Ground-state bootstrap of a loop of three Josephson junctions

Superconducting islands 1 and 2 and the ground, 0, are joined by the junctions 1–0, 1–2 and 2–0. A junction of the default area, 1, has capacitance C and Josephson energy 1, in units of e²/2C. H = 4nᵀc⁻¹n + V, where c is the capacitance matrix in units of C, nⱼ = −i ∂/∂φⱼ counts Cooper pairs, with no cut-off, and
  V = −cos φ₁ − cos φ₂ − cos(φ₁ − φ₂).
Bound the ground energy E₀ on both sides.

Bounds, including derived ones, are rounded outwards (lower ones down, upper ones up). Gaps and growth factors come from the printed numbers, and keep two significant digits.

Here c = [2, −1; −1, 2], so the charging energy is (8n₁² + 8n₁n₂ + 8n₂²)/3. The ground state is invariant under (φ₁, φ₂) → (−φ₁, −φ₂) and (φ₁, φ₂) → (φ₂, φ₁). For an angle θ, write i[H, θ] = 2κm with [θ, m] = i, and V′ = i[m, V]. The stationarity of m sin tθ is the recursion 2κt⟨m cos tθ m⟩ = ⟨V′ sin tθ⟩ − ½κt³⟨cos tθ⟩. For instance, at t = 1:
  θ = φ₁: κ = 8/3, m = n₁ + 0.5n₂, V′ = sin φ₁ + 0.5 sin φ₂ + 0.5 sin(φ₁ − φ₂)
    ⟨m cos θ m⟩ = (6 − 16⟨cos φ₁⟩ + 3⟨cos φ₂⟩ − 6⟨cos 2φ₁⟩ − 3⟨cos(φ₁ + φ₂)⟩ + 3⟨cos(φ₁ − φ₂)⟩ − 3⟨cos(2φ₁ − φ₂)⟩)/64
  θ = φ₁ − φ₂: κ = 8/3, m = 0.5n₁ − 0.5n₂, V′ = 0.5 sin φ₁ − 0.5 sin φ₂ + sin(φ₁ − φ₂)
    ⟨m cos θ m⟩ = (6 + 3⟨cos φ₁⟩ + 3⟨cos φ₂⟩ − 16⟨cos(φ₁ − φ₂)⟩ − 3⟨cos(2φ₁ − φ₂)⟩ − 3⟨cos(φ₁ − 2φ₂)⟩ − 6⟨cos(2φ₁ − 2φ₂)⟩)/64

For a real periodic F, H is the local energy ε = (H exp F)/exp F plus a positive form in the operators ∂ⱼ − ∂ⱼF. Take
  F = 0.3 cos φ₁ + 0.3 cos φ₂ + 0.3 cos(φ₁ − φ₂)
  ∂₁F = −0.3 sin φ₁ − 0.3 sin(φ₁ − φ₂)
  ∂₂F = −0.3 sin φ₂ + 0.3 sin(φ₁ − φ₂)
  ε = −0.36 − 0.32 cos φ₁ − 0.32 cos φ₂ + 0.12 cos 2φ₁ + 0.12 cos(φ₁ + φ₂) − 0.32 cos(φ₁ − φ₂) + 0.12 cos 2φ₂ + 0.12 cos(2φ₁ − φ₂) + 0.12 cos(φ₁ − 2φ₂) + 0.12 cos(2φ₁ − 2φ₂)
A sum of squares proves ε ≥ −0.99, so E₀ ≥ −0.99. With more harmonics,
  F = 0.35 cos φ₁ + 0.35 cos φ₂ − 0.02 cos(φ₁ + φ₂) + 0.35 cos(φ₁ − φ₂) − 0.02 cos(2φ₁ − φ₂) − 0.02 cos(φ₁ − 2φ₂)
  ε = (−3711 − 1305 cos φ₁ − 1305 cos φ₂ + 1225 cos 2φ₁ + 13 cos(φ₁ + φ₂) − 1305 cos(φ₁ − φ₂) + 1225 cos 2φ₂ + 12 cos 3φ₁ − 210 cos(2φ₁ + φ₂) + 13 cos(2φ₁ − φ₂) − 210 cos(φ₁ + 2φ₂) + 13 cos(φ₁ − 2φ₂) + 12 cos 3φ₂ − 210 cos(3φ₁ − φ₂) + 12 cos(2φ₁ + 2φ₂) + 1225 cos(2φ₁ − 2φ₂) − 210 cos(φ₁ − 3φ₂) − 210 cos(3φ₁ − 2φ₂) − 210 cos(2φ₁ − 3φ₂) + 12 cos(4φ₁ − 2φ₂) + 12 cos(3φ₁ − 3φ₂) + 12 cos(2φ₁ − 4φ₂))/7500
Now ε ≥ −0.87, so E₀ ≥ −0.87.

At level L, an operator O combines products of up to L of V's exponentials, and of up to L − 1 with one nⱼ. Every state has ⟨O†O⟩ ≥ 0, and the ground state is stationary and has ⟨O†[H, O]⟩ ≥ 0 too. The least and greatest ⟨H⟩ that they allow bound E₀, by exactly checked semidefinite duals. The gap is from the lower bound to the best trial energy, relative to the energy gained from V, −E₀ ≈ 0.682.

L | operators | lower, from ⟨O†O⟩ alone | lower | upper | gap | seconds
1 | 9 | −1.011 | −0.854 | none | 0.25 | 0.1
2 | 33 | −0.711 | −0.68301 | 0.142 | 0.0013 | 0.2
3 | 75 | −0.6832 | −0.68211562 | −0.222 | 3.4×10⁻⁷ | 1

Trial states give E₀ ≤ −0.504 (a product state) and E₀ ≤ −0.68211539 (all |nⱼ| ≤ 15). The bootstrap's upper bound can't pass about −0.49, the ground energy with n shifted by (1/3, 1/3), whose commutators are the same. With constraints left out at level 2:

restriction | lower | distance from the best trial energy grows by
no exponential multiplies an nⱼ | −0.715 | ×37
only multiples of one term's angle | −0.6853 | ×3.6
no product of two exponentials | −0.730 | ×54
no new operator uses φ₁ or φ₂ | −0.795 | ×130
no new operator uses φ₁ − φ₂ | −0.718 | ×40

The constraints bound other means too. The last two columns are uncertified.

mean of | certified at level 2, with ⟨H⟩ ≤ the trial energy | an optimum of ⟨O†O⟩ ≥ 0 at level 1 | product state
cos φ₁ | [0.445, 0.466] | 0.54 | 0.44
cos(φ₁ − φ₂) | [0.443, 0.467] | 0.54 | 0.19
n₁² | [0.163, 0.179] | 0.15 | 0.11
n₁n₂ | [−0.0905, −0.0805] | −0.076 | 0 within 10⁻⁴

O = −sin φ₁ − sin φ₂ has zero mean, ⟨O[H, O]⟩ ≤ 3.68 and ⟨O²⟩ ≥ 1.235, so E₁ − E₀ ≤ 2.980 (diagonalization gives 2.677). With a flux phase of π/2 on junction 1–2 instead, level 2 and a trial state put E₀ in [−0.54530, −0.54481], higher by at least 0.136. With a flux phase of π on junction 1–2 instead, level 2 and a trial state put E₀ in [−0.38319, −0.38299], higher by at least 0.298. Second-order perturbation theory gives −0.563, which is provably too high. The harmonic approximation min V + ½Σω, with min V ≈ −3 and ω ≈ 2.828, 2.828, gives −0.172, which is provably too high.